Two-sided bounds on the ionization energies of HBeBr

HBeBr is linear, in the order H–Be–Br along z. It has Be–H = 1.32 Å and Be–Br = 1.97 Å. Ĥ is the Coulomb Hamiltonian of 10 electrons (30 more are frozen) in 9 orbitals: 8σ² 9σ² 10σ² 4π⁴ of Hartree–Fock (RHF) in cc-pVDZ, and the 4 virtual combinations closest to the ANO-RCC-MB space. Its rounded integrals define a finite-basis problem, not the continuum one. Energies are in eV, with totals counted from E(RHF) = −2587.669 Eh. The Fock levels are 8σ −27.38 (84% on Br), 9σ −14.00 (64% on Br), 10σ −12.94, 4π −11.72 (93% on Br), 5π 3.37 (93% on Be), 11σ 6.52 (68% on Be) and 12σ 18.81 (54% on Be). Percentages are uncertified weights of orbitals on atoms and, below, of vectors in excitations i → a of the RHF determinant (only the largest are listed).

ψ is the lowest of 1436 ¹A₁ states (in C₂v). Bound the vertical ionization energies I₁ ≤ I₂ ≤ …, counted within each symmetry, to ²B₂ and ²A₁ states of HBeBr⁺ in the same orbitals, with trial spaces of up to n + 1 holes and n particles (1h, 2h1p, …) and sharp floors under higher levels. Bounds are rounded outwards. Widths are taken from the printed bounds; other table entries, intermediate steps and diagnostics use unrounded values.

As exceptions, the intervals for I + ε and comparisons between bounds come from the printed numbers. In the tables, the Ritz value θ₁ is an upper bound, and so is rounded up.

A converged Temple bound fixes ψ's energy at −0.8131. Counted from there, Ritz values θ_j are upper bounds on I_j. Let W be the Gram matrix of their residuals, with W₁₁ = σ₁². Let β_m be level m + 1, rounded down after an untimed diagonalization and proved by a Cholesky factorization, so that I_(m+1) ≥ β_m. If θ_m < β_m, the eigenvalues of the m×m matrix θ_j δ_jk − W_jk/√((β_m − θ_j)(β_m − θ_k)) are lower bounds on I₁ to I_m (Lehmann; Temple for m = 1).

²B₂ has 2200 states, beginning with 95% 4π hole, 27% 10σ 4π → 11σ, 48% 10σ 4π → 11σ and 89% 9σ 10σ → 5π, and β₁ = 19.78, β₂ = 20.09 and β₃ = 20.82. The bare 4π hole has θ = 11.723 + 0.813, and 33% of its variance is from 2h1p terms; its largest part is 12% 10σ² 4π → 12σ². At 4h3p, θ₁ = 11.396, θ₂ = 19.796, W₁₁ = 0.2788, W₂₂ = 0.7332 and |W₁₂| = 0.05500. Temple gives I₁ ≥ 11.396 − 0.2788/(19.78 − 11.396) ≈ 11.36. For m = 2 the diagonal is 11.396 − 0.2788/8.694 = 11.36 and 19.796 − 0.7332/0.294 = 17.30, and the coupling 0.05500/√(8.694×0.294) = 0.0344, so I₁ ≥ 11.36 and I₂ ≥ 17.29.
space | size | ms | θ₁ | σ₁ | I₁ ≥ (m = 1) | I₁ ≥ (m = 2) | I₁ ≥ (m = 3) | I₂ without β₁
1h | 1 | 8 | 12.54 | 5.97 | 7.62 | – | – | –
2h1p | 26 | 24 | 11.97 | 4.39 | 9.50 | – | – | ≤ 20.57
3h2p | 200 | 32 | 11.43 | 1.39 | 11.19 | −3.64 | 11.21 | [12.78, 19.91]
4h3p | 725 | 100 | 11.396 | 0.528 | 11.362 | 11.363 | 11.365 | [18.97, 19.80]
5h4p | 1475 | 800 | 11.3918 | 0.161 | 11.3886 | 11.3887 | 11.3889 | [19.759, 19.783]
6h5p | 2000 | 3000 | 11.3915 | 0.0145 | 11.3914 | 11.3914 | 11.3914 | [19.7822, 19.7826]
At 3h2p, m = 2 is 63 times looser than Temple.

²A₁ has 2308 states, beginning with 88% 10σ hole, 91% 9σ hole, 74% 10σ 4π → 5π and 75% 10σ 4π → 5π, and β₁ = 13.64, β₂ = 17.67 and β₃ = 17.89. The bare 10σ hole has θ = 12.943 + 0.813, and 49% of its variance is from 2h1p terms; its largest part is 13% 9σ 10σ → 11σ. At 3h2p, Temple gives I₁ ≥ 12.291 − 1.249²/(13.64 − 12.291) ≈ 11.13.
space | size | ms | θ₁ | σ₁ | I₁ ≥ (m = 1) | I₁ ≥ (m = 2) | I₁ ≥ (m = 3) | I₂ without β₁
1h | 3 | 27 | 13.76 | 5.43 | – | 3.39 | – | [6.57, 14.82]
2h1p | 37 | 28 | 12.85 | 4.21 | −9.54 | 9.12 | – | [9.28, 14.17]
3h2p | 229 | 37 | 12.30 | 1.25 | 11.13 | 12.00 | −84.94 | [13.27, 13.68]
4h3p | 767 | 130 | 12.266 | 0.648 | 11.960 | 12.188 | 12.191 | [13.589, 13.650]
5h4p | 1541 | 1000 | 12.2590 | 0.198 | 12.2307 | 12.2517 | 12.2520 | [13.6402, 13.6457]
6h5p | 2079 | 2800 | 12.2585 | 0.0214 | 12.2581 | 12.2583 | 12.2583 | [13.6452, 13.6454]
At 2h1p, m = 2 is 6.0 times as tight as Temple. At 3h2p, m = 3 is 83 times looser than Temple.

The best bounds, including those from β, compare with Koopmans' theorem (ε is the Fock level, as rounded) as follows, for the distinct tabulated levels enclosed to within 2 eV:
state | largest part | I | width/I | Koopmans' −ε | I + ε
1 ²B₂ | 95% 4π hole | [11.3914, 11.3915] | 0.00088% | 11.72 | [−0.3286, −0.3285]
1 ²A₁ | 88% 10σ hole | [12.2583, 12.2585] | 0.0016% | 12.94 | [−0.6817, −0.6815]
2 ²A₁ | 91% 9σ hole | [13.6452, 13.6454] | 0.0015% | 14.00 | [−0.3548, −0.3546]
2 ²B₂ | 27% 10σ 4π → 11σ | [19.7822, 19.7826] | 0.0020% | – | –